A local energy with a node for a quadratic-plus-cubic potential in three dimensions

(a) A particle in three dimensions has H = −∇² + V with V = r³/2 + 9r² (ħ²/2m = 1). E₀ < E₁ < … are its levels with angular momentum ℓ = 1. Bound the excited level E₁.
(b) As in (a), with V = r³ + 9r².
(c) As in (a), with V = 9r³ + 9r².

Bounds are rounded outwards (lower ones down, upper ones up). Gaps and percentages come from the rounded numbers as printed.

(a) Writing ψ = rYf(r), with Y a spherical harmonic, makes f a radial function in 5 dimensions, with ∇²f = f″ + 4f′/r and weight r⁴.

Let ξ = P exp(−∫W dr) have one node. States that vanish at ξ's node form a subspace of codimension one, on which Barta's argument works on each side, so E₁ ≥ inf U with U = Hξ/ξ = V + div W − W² + (2WP′ − ∇²P)/P and div W = W′ + 4W/r. W is chosen to cancel the pole, and primes mean d/dr.

Take P = r − 5/6 and W = 72r/25. Then
  2WP′ − ∇²P = 144r/25 − 4/r = (144/25 + 24/(5r))(r − 5/6)
  V + div W − W² = r³/2 + 441r²/625 + 72/5
  U = r³/2 + 441r²/625 + 504/25 + 24/(5r)
  r(U − 3216/125) = r⁴/2 + 441r³/625 − 696r/125 + 24/5 = (r − 6/5)²(r²/2 + 76r/45 + 10/3) + 1219r³/5625 ≥ 0
so E₁ ≥ 3216/125 > 25.7.

Upper bound. The eigenvalues of H on any two-dimensional subspace, its Ritz values, lie above E₀ and E₁ in turn. Take φ = r³ e^(−6r) and the orthogonal χ = (r − 11/12)φ. Matrix elements are taken as (g, Hh) = ∫(g′h′ + Vgh). Averaging over the normalized φ², ⟨rⁿ⁺¹⟩/⟨rⁿ⟩ = (n + 11)/12, so ⟨1/r²⟩ = 8/5, ⟨1/r⟩ = 6/5, ⟨r⟩ = 11/12, ⟨r²⟩ = 11/12, ⟨r³⟩ = 143/144, ⟨r⁴⟩ = 1001/864 and ⟨r⁵⟩ = 5005/3456. Then
  (φ, Hφ) = ⟨r³/2 + 9r² + 36 − 36/r + 9/r²⟩ = 143/288 + 33/4 + 36 − 216/5 + 72/5 = 22963/1440
  (φ, Hχ) = ⟨r⁴/2 + 205r³/24 − 33r²/4 + 36r − 75 + 45/r − 33/(4r²)⟩ = 1001/1728 + 29315/3456 − 121/16 + 33 − 75 + 54 − 66/5 = 1723/5760
  (χ, Hχ) = ⟨r⁵/2 + 97r⁴/12 − 4631r³/288 + 697r²/16 − 114r + 493/4 − 209/(4r) + 121/(16r²)⟩ = 5005/6912 + 97097/10368 − 662233/41472 + 7667/192 − 209/2 + 493/4 − 627/10 + 121/10 = 456869/207360
  ‖χ‖² = ⟨r² − 11r/6 + 121/144⟩ = 11/12 − 121/72 + 121/144 = 11/144
The Ritz values solve (E − 22963/1440)(E − 456869/15840) = 2968729/2534400, so E₀ ≤ 354731/15840 − √((17023/2640)² + 2968729/2534400) < 15.9 and E₁ ≤ 354731/15840 + √((17023/2640)² + 2968729/2534400) < 29.0.

So 25.7 ≤ E₁ ≤ 29.0, a gap of 26% of the spacing E₁ − E₀ (12.6). Numerically (uncertified) E₁ ≈ 28.04. On the same scale the lower bound misses it by 19%, and the upper by 7.6%.

(b) Take P = r − 4/5 and W = 25r/8. Then
  2WP′ − ∇²P = 25r/4 − 4/r = (25/4 + 5/r)(r − 4/5)
  V + div W − W² = r³ − 49r²/64 + 125/8
  U = r³ − 49r²/64 + 175/8 + 5/r
  r(U − 1421/54) = r⁴ − 49r³/64 − 959r/216 + 5 = (r − 4/3)²(r² + 661r/384 + 45/16) + 23r³/128 ≥ 0
so E₁ ≥ 1421/54 > 26.3.

Upper bound. Take φ = r³ e^(−6r) and the orthogonal χ = (r − 11/12)φ. Averaging over the normalized φ², ⟨rⁿ⁺¹⟩/⟨rⁿ⟩ = (n + 11)/12, so ⟨1/r²⟩ = 8/5, ⟨1/r⟩ = 6/5, ⟨r⟩ = 11/12, ⟨r²⟩ = 11/12, ⟨r³⟩ = 143/144, ⟨r⁴⟩ = 1001/864 and ⟨r⁵⟩ = 5005/3456. Then
  (φ, Hφ) = ⟨r³ + 9r² + 36 − 36/r + 9/r²⟩ = 143/144 + 33/4 + 36 − 216/5 + 72/5 = 11839/720
  (φ, Hχ) = ⟨r⁴ + 97r³/12 − 33r²/4 + 36r − 75 + 45/r − 33/(4r²)⟩ = 1001/864 + 13871/1728 − 121/16 + 33 − 75 + 54 − 66/5 = 1219/2880
  (χ, Hχ) = ⟨r⁵ + 43r⁴/6 − 2255r³/144 + 697r²/16 − 114r + 493/4 − 209/(4r) + 121/(16r²)⟩ = 5005/3456 + 43043/5184 − 322465/20736 + 7667/192 − 209/2 + 493/4 − 627/10 + 121/10 = 236657/103680
  ‖χ‖² = ⟨r² − 11r/6 + 121/144⟩ = 11/12 − 121/72 + 121/144 = 11/144
The Ritz values solve (E − 11839/720)(E − 236657/7920) = 1485961/633600, so E₀ ≤ 183443/7920 − √((8869/1320)² + 1485961/633600) < 16.3 and E₁ ≤ 183443/7920 + √((8869/1320)² + 1485961/633600) < 30.1.

So 26.3 ≤ E₁ ≤ 30.1, a gap of 29% of the spacing E₁ − E₀ (13.2). Numerically (uncertified) E₁ ≈ 29.01. On the same scale the lower bound misses it by 21%, and the upper by 8.3%.

(c) Take P = r − 2/3 and W = 9r/2. Then
  2WP′ − ∇²P = 9r − 4/r = (9 + 6/r)(r − 2/3)
  V + div W − W² = 9r³ − 45r²/4 + 45/2
  U = 9r³ − 45r²/4 + 63/2 + 6/r
  r(U − 35) = 9r⁴ − 45r³/4 − 7r/2 + 6 = (r − 1)²(9r² + 27r/4 + 47/16) + (25/16)(r − 7/5)² ≥ 0
so E₁ ≥ 35.

Upper bound. Take φ = r³ e^(−15r/2) and the orthogonal χ = (r − 11/15)φ. Averaging over the normalized φ², ⟨rⁿ⁺¹⟩/⟨rⁿ⟩ = (n + 11)/15, so ⟨1/r²⟩ = 5/2, ⟨1/r⟩ = 3/2, ⟨r⟩ = 11/15, ⟨r²⟩ = 44/75, ⟨r³⟩ = 572/1125, ⟨r⁴⟩ = 8008/16875 and ⟨r⁵⟩ = 8008/16875. Then
  (φ, Hφ) = ⟨9r³ + 9r² + 225/4 − 45/r + 9/r²⟩ = 572/125 + 132/25 + 225/4 − 135/2 + 45/2 = 10553/500
  (φ, Hχ) = ⟨9r⁴ + 12r³/5 − 33r²/5 + 225r/4 − 375/4 + 45/r − 33/(5r²)⟩ = 8008/1875 + 2288/1875 − 484/125 + 165/4 − 375/4 + 135/2 − 33/2 = 149/1250
  (χ, Hχ) = ⟨9r⁵ − 21r⁴/5 − 209r³/25 + 6109r²/100 − 285r/2 + 493/4 − 209/(5r) + 121/(25r²)⟩ = 8008/1875 − 56056/28125 − 119548/28125 + 67199/1875 − 209/2 + 493/4 − 627/10 + 121/10 = 226879/112500
  ‖χ‖² = ⟨r² − 22r/15 + 121/225⟩ = 44/75 − 242/225 + 121/225 = 11/225
The Ritz values solve (E − 10553/500)(E − 226879/5500) = 199809/687500, so E₀ ≤ 171481/5500 − √((27699/2750)² + 199809/687500) < 21.1 and E₁ ≤ 171481/5500 + √((27699/2750)² + 199809/687500) < 41.3.

So 35.0 ≤ E₁ ≤ 41.3, a gap of 33% of the spacing E₁ − E₀ (19.2). Numerically (uncertified) E₁ ≈ 39.70. On the same scale the lower bound misses it by 24%, and the upper by 8.3%.